Dipole sum rules for the m = 0 state of planar hydrogen with flux 1/4, and the bounds that they give

In atomic units and the continuum, H = −½∇² − 1/r in the plane, with an Aharonov–Bohm flux at the origin that shifts each angular momentum m to m + 1/4 (with solutions regular there), and ψ is its nodeless state with m = 0, of energy E = −8/9. The operator W = x + iy raises its angular momentum by 1. Let w be the weights of the normalized Wψ on the levels of H, continuum included, and ω their energies above E, in units of 2|E|. From the sums t_k = Σw/ωᵏ, bound X = Σww′/(ω + ω′), this channel's dispersion sum for two such systems; and the weight w₁ of the lowest line. Bounds are rounded outwards. Widths are taken from the printed bounds; other table entries, intermediate steps and diagnostics use unrounded values.

With s = 4r/3, the reduced radial function of Wψ is g = s^(7/4) e⁻ˢ, with the moments ⟨s⁻²⟩ = 16/35, ⟨s⁻¹⟩ = 4/7, ⟨s⟩ = 9/4, ⟨s²⟩ = 99/16 and ⟨s³⟩ = 1287/64. In its channel, K = (H − E)/(2|E|) acts as K sʲg = [(j + 1)sʲ⁻¹ − ½j(j + 5/2)sʲ⁻²]g. Its lowest levels are ω₁ = ½(1 − (3/7)²) = 20/49 and ω₂ = ½(1 − (3/11)²) = 56/121, and the continuum starts at ½. Since Kg = g/s, t₋₁ = 4/7 and t₋₂ = 16/35.

Inverse powers stay polynomial (Dalgarno–Lewis). Matching from the top power down gives K⁻¹g = (7/8 + s/2)g, K⁻²g = (91/64 + 13s/16 + s²/6)g and K⁻³g = (707/256 + 101s/64 + 37s²/96 + s³/24)g. So t₁ = 7/8 + 9/8 = 2, t₂ = ‖K⁻¹g‖²/‖g‖² = 49/64 + 63/32 + 99/64 = 137/32, and likewise t₃ = 2441/256, t₄ = 44603/2048 and t₅ = 828989/16384. All sums to t₁₈ take 32 ms in exact arithmetic. They are moments in u = 1/ω, which lies between 0 and 49/20. Gauss's rule with k free nodes matches 2k moments, and Radau's, with one more node fixed, matches 2k + 1. If a function's next derivative keeps one sign, so does the error of either.

For X, the kernel uu′/(u + u′) has negative even derivatives in each variable, so Gauss's rule for w is too high. That for wω, with the kernel u²u′²/(u + u′), is too low. One node each gives 1/(2t₋₁) = 7/8 ≤ X ≤ t₁/2 = 1. Two nodes for w are the roots of 253/96 − 83u/24 + u², with 0.2726 at 1.134 and 0.7274 at 2.325. So X ≤ 0.2726²×0.56684 + 2×0.2726×0.7274×0.76205 + 0.7274²×1.1623 ≈ 0.9594. For wω they are 0.2078 at 0.8750 and 0.3636 at 2.250.
k | last sum used | lower | upper | width/X
1 | t₁ | 0.87 | 1.00 | 14%
2 | t₃ | 0.9549 | 0.9594 | 0.47%
3 | t₅ | 0.95801 | 0.95818 | 0.018%
4 | t₇ | 0.9581275 | 0.9581357 | 0.00086%
5 | t₉ | 0.95813289 | 0.95813344 | 5.7×10⁻⁵%
The closed-form spectrum gives X = 0.958133 to six digits (uncertified).

Under the weights w, u has mean 2 and variance 137/32 − 2² = 9/32. Cantelli's inequality limits the line at u₁ = 49/20 to w₁ ≤ (9/32)/(9/32 + (9/20)²) = 25/43 ≈ 0.5814. Every other state has u ≤ u₂ = 121/56, where u(u − u₂) ≤ 0. So w₁ ≥ (t₂ − u₂t₁)/(u₁(u₁ − u₂)) = (−9/224)/(567/800) = −25/441 ≈ −0.05669, which says nothing. Higher rungs use the best p(u)² of degree 2k from above, and u(u − u₂)p(u)² from below.
k | last sum used | lower | upper | width/w₁
1 | t₂ | 0 | 0.582 | 128%
2 | t₄ | 0.393 | 0.491 | 21%
3 | t₆ | 0.445 | 0.466 | 4.6%
4 | t₈ | 0.4542 | 0.4589 | 1.0%
5 | t₁₀ | 0.4558 | 0.4570 | 0.26%
6 | t₁₂ | 0.45622 | 0.45646 | 0.053%
The closed-form spectrum gives w₁ = 0.456307 to six digits (uncertified).